The quadrupole moment Θ_zz of cyanate from energy bounds alone

Cyanate, NCO⁻, is linear, in the order N–C–O along z. It has N–C = 1.19 Å and C–O = 1.23 Å. Ĥ is the Coulomb Hamiltonian of 10 electrons (12 more are frozen) in 9 orbitals: 1π⁴ 7σ² 2π⁴ of Hartree–Fock (RHF) in aug-cc-pVDZ, and the 4 virtual combinations closest to the STO-3G space. Its rounded integrals define a finite-basis problem, not the continuum one. Energies are in mEh, with totals counted from E(RHF) = −167.236 Eh. The Fock levels are 1π −358 (54% on O), 7σ −314 (88% on N), 2π −159 (57% on N), 3π 598 (55% on C), 8σ 806 (54% on C) and 9σ 1576 (51% on C). Percentages are uncertified weights of orbitals on atoms and, below, of vectors in excitations i → a of the RHF determinant (only the largest are listed).

ψ is the lowest of 1386 ¹A₁ states (in C₂v), and A is the quadrupole moment Θ_zz, ½Σq(3z² − r²) over all charges q, about the centre of nuclear charge (in ea₀²). Operators are projected on these states. Enclose ⟨A⟩ in ψ from the concavity of the lowest energy of Ĥ + λA, using a sharp floor under the second level and these trial states, found anew at each λ in fixed orbitals: configuration interaction truncated by excitation rank. Bounds are rounded outwards. Widths are taken from the printed bounds; other table entries, intermediate steps and diagnostics use unrounded values.

As exceptions, the worked example's bounds on ⟨A⟩, its δ, each λ* and ratios quoted in the text come from the printed numbers. The Ritz bound U is rounded up, and Temple's L down.

Shell by shell, RHF gives 34.018 (nuclei and frozen electrons) − 4×2.447 (1π) − 2×8.565 (7σ) − 4×3.989 (2π) ≈ −8.86. A's spectrum lies between A₋ = −23.1 and A₊ = 20.7. With ψ as a trial state, the lowest ¹A₁ level of Ĥ + λ(A + 8.9) obeys E₀(λ) ≤ E₀(0) + λ(⟨A⟩ + 8.9). So ⟨A⟩ is enclosed by a Ritz bound U ≥ E₀(0) and Temple's L = E − σ²/(β − E) ≤ E₀(±λ), where E and σ are a trial state's mean energy and spread. β is the second level (at λ = 0, 93% 2π → 3π) rounded down, and is proved by an untimed Cholesky factorization after lifting the lowest state. λ is in mEh per ea₀².

CISDT (280 functions) has U = −86.4. At λ = 20, L = −90.04 − 65.814²/(291 + 90.04) ≈ −101.5, so ⟨A⟩ ≥ −8.9 + (−101.5 + 86.4)/20 ≈ −9.7. At λ = −20, L = −110.36 − 100.69²/(252 + 110.36) ≈ −138.4, so ⟨A⟩ ≤ −8.9 + (−86.4 + 138.4)/20 ≈ −6.3.
λ | E | σ | β | L | ⟨A⟩
−100 | −514.3 | 130 | −210 | −569.8 | ≤ −4.0
−50 | −200.4 | 107 | 142 | −234.0 | ≤ −5.9
−20 | −110.4 | 101 | 252 | −138.4 | ≤ −6.3
−10 | −94.9 | 95.2 | 274 | −119.5 | ≤ −5.5
−5 | −89.8 | 91.6 | 282 | −112.4 | ≤ −3.7
0 | −86.4 | 87.4 | 288 | −106.8 | –
5 | −84.8 | 82.6 | 291 | −103.0 | ≥ −12.3
10 | −84.8 | 77.3 | 293 | −100.7 | ≥ −10.4
20 | −90.0 | 65.8 | 291 | −101.5 | ≥ −9.7
50 | −145.0 | 46.1 | 242 | −150.6 | ≥ −10.2
100 | −365.5 | 95.2 | 48 | −387.5 | ≥ −12.0

Summed over excited states, the uncertified curvature −E₀″(0) is χ = 2×2.69²/695 (66% 1π → 3π) + 2×3.37²/792 (41% 7σ → 8σ) + 2×1.67²/1332 (15% 1π 2π² → 3π³) + 2×1.89²/1524 (37% 7σ → 9σ) + … ≈ 0.0683. If the uncertainty δ = U − L(0) = 20.4 and χ stayed constant, ±λ would give a width of 2δ/λ + χλ, which is least, 3.3, at λ* = √(40.8/0.0683) ≈ 24. Of the actual 3.4, rounding aside, about 51% comes from the errors of L, 41% from curvature and the rest from the error of U. Upper bounds E cannot replace L: doing so at λ = ±1 would claim [−8.435, −8.366], and miss the true −8.343.

For each trial space, trying round λ in a range set by λ*, the excitation gap and A's spread, and with the width in units of 0.516, the distance from RHF's −8.859 to the uncertified true −8.343:
trial | dimension | ms each | δ | λ* | best λ tried | lower | upper | width
RHF | 1 | <0.1 | 510 | 120 | 50, −20 | A₋ | A₊ | 85
CISD | 68 | 0.3 | 49 | 38 | 50, −20 | −12.1 | −5.1 | 14
CISDT | 280 | 2 | 20 | 24 | ±20 | −9.7 | −6.3 | 6.6
CISDTQ | 726 | 24 | 2.1 | 7.8 | ±10 | −9.0 | −7.8 | 2.3
CISDTQ5 | 1128 | 110 | 0.085 | 1.6 | ±2 | −8.46 | −8.22 | 0.47
CISDTQ56 | 1339 | 200 | 0.0027 | 0.28 | ±0.2 | −8.364 | −8.323 | 0.079

From CISDT to CISDTQ56, δ shrinks 7400-fold and the width 83-fold. The RHF value, −8.8585, is first excluded by CISDTQ5, and CISDTQ56 proves that correlation in this space raises ⟨A⟩ by 0.494 to 0.536 ea₀². ⟨A⟩ is negative, as CISD is the first to prove. Of the uncertified shift, 0.516, changes of occupation (chiefly 1π −0.030, 7σ −0.014, 2π −0.076, 3π +0.106 and 8σ +0.011) supply 0.207. The other 0.309 is off-diagonal, A_pq times the density matrix, with its largest terms from 1π–3π (4×2.50×0.0327 ≈ 0.33) and 7σ–8σ (2×1.34×0.0289 ≈ 0.077).

Varying C–O, with new orbitals but λ kept near its best value above, CISDTQ56 gives:
C–O | RHF value | β − U | δ | λ | lower | upper
1.10 Å | −8.53 | 400 | 0.0016 | ±0.2 | −8.060 | −8.030
1.23 Å | −8.86 | 377 | 0.0027 | ±0.2 | −8.364 | −8.323
1.40 Å | −9.15 | 362 | 0.0049 | ±0.5 | −8.685 | −8.625
1.70 Å | −9.19 | 336 | 0.012 | ±0.5 | −8.93 | −8.81
2.00 Å | −8.81 | 226 | 0.055 | ±1 | −9.00 | −8.70

So ⟨A⟩ falls at each step up to 1.70 Å.